Density-matrix bounds for HPCPH as the C–P1 bond stretches, (6e, 6o)

The model geometry is C2, with these bond lengths in Å: each C–P 1.64; P1–H1, P2–H2 1.40. Angles: P1–C–P2 180°, H1–P1–C 99°. Dihedral: H1–P1–P2–H2 −93°. From there C–P1 is set to r = 1.4, 1.64, 2, 2.4, 2.8, 3.3 and 4.1 Å, the pieces moving rigidly. At each point H is the Coulomb Hamiltonian of 6 electrons in the 6 natural orbitals of a singlet CASSCF/def2-SVP solution, with 16 inner orbitals kept full. This finite model is defined by its integrals in double precision, and its lower bounds say nothing about the continuum.

Orbitals at 1.64 Å (main atomic weights):
1: σ(C–P1); P1 3p 43%, C 2p 29%
2: π(C–P1); P1 3p 50%, C 2p 48%
3: π(C–P2); P2 3p 50%, C 2p 48%
4: π*(C–P2); C 2p 49%, P2 3p 48%
5: π*(C–P1); C 2p 49%, P1 3p 48%
6: σ*(C–P1); P1 3p 45%, C 2s 24%

E(r) is H's lowest singlet eigenvalue, in millihartree (mEh) from −720.171 hartree. The correlation energy will mean its depth below the restricted Hartree–Fock solution of H that is reached from Φ, the closed-shell determinant of these orbitals with most weight in that state. How do the lower bounds hold up along this path, and do MP2 or coupled cluster fall below them?

Energy bounds are rounded outwards (lower ones down, upper ones up), and MP2, CCSD and CCSD(T) energies towards E. The bounds' gaps, and the percentages that follow, come from the printed numbers.

⟨H⟩ is linear in the one- and two-electron density matrices (the moments), so its minimum under conditions that every state obeys is a lower bound, here certified in interval arithmetic. The minimizing moments are called the optimum. With annihilators a, occupations n = a†a and their total N, ⟨B†B⟩ ≥ 0 for any linear combination B of monomials aa (D), a†a† (Q) or a†a (G). For aaa (T1) or a†aa (T2), the three-electron terms cancel in ⟨B†B + BB†⟩ ≥ 0. The moments are spin-invariant, and obey the sum rules ⟨X(N − 6)⟩ = ⟨XS_z⟩ = 0 for X = 1 or a†a.

Full CI gives the trial state Ψ, which is numerically exact, so the gaps below are the lower bounds' own slack.
r | natural occupations | weight of Φ | correlation energy | E ≤
1.4 Å | 1.98 1.96 1.91 0.09 0.04 0.01 | 0.93 | 70.4 | −3.795
1.64 Å | 1.98 1.92 1.90 0.10 0.08 0.02 | 0.90 | 85.4 | −85.296
2 Å | 1.95 1.89 1.80 0.20 0.11 0.05 | 0.83 | 114 | −48.660
2.4 Å | 1.88 1.87 1.61 0.38 0.13 0.12 | 0.71 | 133 | 19.895
2.8 Å | 1.85 1.69 1.36 0.64 0.31 0.15 | 0.53 | 121 | 65.464
3.3 Å | 1.83 1.38 1.11 0.89 0.62 0.17 | 0.31 | 109 | 87.742
4.1 Å | 1.82 1.12 1.02 0.98 0.88 0.18 | 0.20 | 108 | 94.122

Lower bounds, with each gap as a share of the correlation energy:
r | DQ | DQG | DQG+T1 | DQG+T1+T2
1.4 Å | −230 (321%) | −8.20 (6.3%) | −5.004 (1.7%) | −3.986 (0.27%)
1.64 Å | −360 (322%) | −91.25 (7.0%) | −87.005 (2.0%) | −85.630 (0.39%)
2 Å | −446 (349%) | −58.30 (8.5%) | −51.59 (2.6%) | −49.341 (0.60%)
2.4 Å | −564 (439%) | 6.72 (9.9%) | 16.00 (2.9%) | 18.837 (0.80%)
2.8 Å | −661 (600%) | 51.93 (11%) | 61.83 (3.0%) | 64.389 (0.89%)
3.3 Å | −734 (754%) | 76.78 (10%) | 86.131 (1.5%) | 87.333 (0.38%)
4.1 Å | −808 (835%) | 86.78 (6.8%) | 93.840 (0.26%) | 94.076 (0.043%)
mean seconds | 0.05 | 0.08 | 0.2 | 1.0

Next is the DQG optimum, uncertified. An eigenvalue is the least value of a condition's mean square over B with coefficients of norm 1 (– if above −10⁻⁵).
r | DQG gap | largest difference from Ψ's occupations | T1 eigenvalue | T2 eigenvalue | gap closed by T1
1.4 Å | 4.405 | 0.0061 | −0.0054 | −0.0084 | 73%
1.64 Å | 5.954 | 0.0088 | −0.0081 | −0.012 | 71%
2 Å | 9.64 | 0.015 | −0.016 | −0.023 | 70%
2.4 Å | 13.175 | 0.023 | −0.024 | −0.033 | 70%
2.8 Å | 13.534 | 0.043 | −0.040 | −0.050 | 73%
3.3 Å | 10.962 | 0.085 | −0.058 | −0.085 | 85%
4.1 Å | 7.342 | 0.088 | −0.049 | −0.083 | 96%

At 1.64 Å, Ψ has the leading weights |222000⟩ 0.901, |220200⟩ 0.041, |202020⟩ 0.031 (digits are occupations of that point's natural orbitals, in order). The DQG optimum violates T2, for example on orbitals 2 [π(C–P1)], 3 [π(C–P2)], 4 [π*(C–P2)] and 5 [π*(C–P1)]. Take B₁ = a†₅↓a₄↓a₄↑ and B₂ = a†₂↓a₄↑a₃↓ (braces are anticommutators).
rounded mean of | Ψ | DQG
{B₁†, B₁} = n₄↑n₄↓(1−n₅↓) + (1−n₄↑)(1−n₄↓)n₅↓ = n₅↓ + n₄↑n₄↓ − n₄↑n₅↓ − n₄↓n₅↓ | 0.079 | 0.081
{B₂†, B₂} = (1−n₂↓)n₃↓n₄↑ + n₂↓(1−n₃↓)(1−n₄↑) | 0.005 | 0.001
{B₁†, B₂} = −[n₄↑ + (1−n₄↑)]a†₂↓a†₄↓a₅↓a₃↓ = −a†₂↓a†₄↓a₅↓a₃↓ | 0.018 | 0.023
In the last column the cross term's size exceeds the Cauchy–Schwarz limit √(0.081×0.001) = 0.009. For B = B₁ − 3B₂, ⟨B†B + BB†⟩ = 0.081 + 9×0.001 − 6×0.023 = −0.048, against 0.016 in Ψ. Alone, this 2×2 block gives E ≥ −90.81, closing 7.4% of the gap.

That optimum also violates T1, for example on orbitals 2 [π(C–P1)], 3 [π(C–P2)], 4 [π*(C–P2)] and 5 [π*(C–P1)]. Take B₁ = a₄↓a₄↑a₂↑ and B₂ = a₅↓a₄↑a₃↑.
rounded mean of | Ψ | DQG
{B₁†, B₁} = n₂↑n₄↑n₄↓ + (1−n₂↑)(1−n₄↑)(1−n₄↓) = 1 − n₂↑ − n₄↑ − n₄↓ + n₂↑n₄↑ + n₂↑n₄↓ + n₄↑n₄↓ | 0.079 | 0.084
{B₂†, B₂} = n₃↑n₄↑n₅↓ + (1−n₃↑)(1−n₄↑)(1−n₅↓) | 0.003 | 0.001
{B₁†, B₂} = [n₄↑ + (1−n₄↑)]a†₂↑a†₄↓a₅↓a₃↑ = a†₂↑a†₄↓a₅↓a₃↑ | −0.012 | −0.021
In the last column the cross term's size exceeds the Cauchy–Schwarz limit √(0.084×0.001) = 0.009. For B = B₁ + 3B₂, ⟨B†B + BB†⟩ = 0.084 + 9×0.001 − 6×0.021 = −0.033, against 0.034 in Ψ. Alone, this 2×2 block gives E ≥ −90.92, closing 5.5% of the gap.

At 2.8 Å, where the DQG gap is largest in mEh, Ψ has the leading weights |222000⟩ 0.527, |220200⟩ 0.200, |211110⟩ 0.086. The DQG optimum violates T1, for example on orbitals 1 [π(C–P2)], 4 [π*(C–P1)] and 6 [π*(C–P2)]. For B = a₆↓a₄↑a₁↑, {B†, B} = n₁↑n₄↑n₆↓ + (1−n₁↑)(1−n₄↑)(1−n₆↓) = 1 − n₁↑ − n₄↑ − n₆↓ + n₁↑n₄↑ + n₁↑n₆↓ + n₄↑n₆↓ has the mean 0.010 in Ψ, but −0.016 in that optimum. Alone, this inequality gives E ≥ 52.28, closing 2.6% of the gap.

That optimum also violates T2, for example on orbitals 1 [π(C–P2)], 3 [π(C–P1)] and 6 [π*(C–P2)]. For B = a†₃↓a₆↑a₁↓, {B†, B} = n₁↓(1−n₃↓)n₆↑ + (1−n₁↓)n₃↓(1−n₆↑) = n₃↓ − n₁↓n₃↓ + n₁↓n₆↑ − n₃↓n₆↑ has the mean 0.010 in Ψ, but −0.016 in that optimum. Alone, this inequality gives E ≥ 52.26, closing 2.4% of the gap.

At 4.1 Å, Ψ has the leading weights |211110⟩ 0.215, |222000⟩ 0.199, |220200⟩ 0.187. The DQG optimum violates T1, for example on orbitals 2 [σ(C–P1)], 3 [π(C–P1)], 4 [π*(C–P1)] and 5 [σ*(C–P1)]. Take B₁ = a₃↓a₃↑a₂↑ and B₂ = a₅↓a₄↑a₃↑.
rounded mean of | Ψ | DQG
{B₁†, B₁} = n₂↑n₃↑n₃↓ + (1−n₂↑)(1−n₃↑)(1−n₃↓) = 1 − n₂↑ − n₃↑ − n₃↓ + n₂↑n₃↑ + n₂↑n₃↓ + n₃↑n₃↓ | 0.375 | 0.497
{B₂†, B₂} = n₃↑n₄↑n₅↓ + (1−n₃↑)(1−n₄↑)(1−n₅↓) | 0.162 | 0.040
{B₁†, B₂} = −[n₃↑ + (1−n₃↑)]a†₂↑a†₃↓a₅↓a₄↑ = −a†₂↑a†₃↓a₅↓a₄↑ | −0.243 | −0.194
In the last column the cross term's size exceeds the Cauchy–Schwarz limit √(0.497×0.040) = 0.141. For B = B₁ + 2B₂, ⟨B†B + BB†⟩ = 0.497 + 4×0.040 − 4×0.194 = −0.119, against 0.051 in Ψ. Alone, this 2×2 block, the better of two tried, gives E ≥ 86.82, closing 0.5% of the gap.

MP2, CCSD (iterated from the CISD amplitudes) and CCSD(T) are floating-point values for the same H, on the restricted Hartree–Fock solution that Φ relaxes to. A value below a lower bound is marked with the first rung that shows it. A – means that the method was not run, the reference being too poor, or did not converge. Unmarked values lie above E.
r | HOMO–LUMO gap (hartree) | MP2 | CCSD | CCSD(T)
1.4 Å | 0.52 | 12.8 | −3.44 | −3.53
1.64 Å | 0.51 | −63.7 | −84.71 | −84.88
2 Å | 0.38 | −18.2 | −46.70 | −47.73
2.4 Å | 0.30 | 89.6 | 30.9 | 15.3 < DQG+T1
2.8 Å | 0.30 | 158.9 | 84.9 | 64.01 < DQG+T1+T2
3.3 Å | 0.32 | 175.9 | – | –
4.1 Å | 0.31 | 182.5 | – | –
CCSD(T) is below this H's exact energy at 2.4 Å and 2.8 Å, at 2.4 Å by at least 18.837 − 15.3 = 3.537 mEh (2.7% of the correlation energy).

One point's lower bound and another's upper bound enclose E(4.1 Å) − E(1.64 Å), which the trial energies put at 179.418.
conditions | at least | at most | width over that
DQG | 86.78 − (−85.296) = 172.076 | 94.122 − (−91.25) = 185.372 | 7.4%
DQG+T1 | 93.840 − (−85.296) = 179.136 | 94.122 − (−87.005) = 181.127 | 1.1%
DQG+T1+T2 | 94.076 − (−85.296) = 179.372 | 94.122 − (−85.630) = 179.752 | 0.21%
DQG proves that 1.64 Å is the lowest of these points in this orbital space, whereas DQ cannot rule out 1.4 Å, 2 Å, 2.4 Å, 2.8 Å, 3.3 Å or 4.1 Å.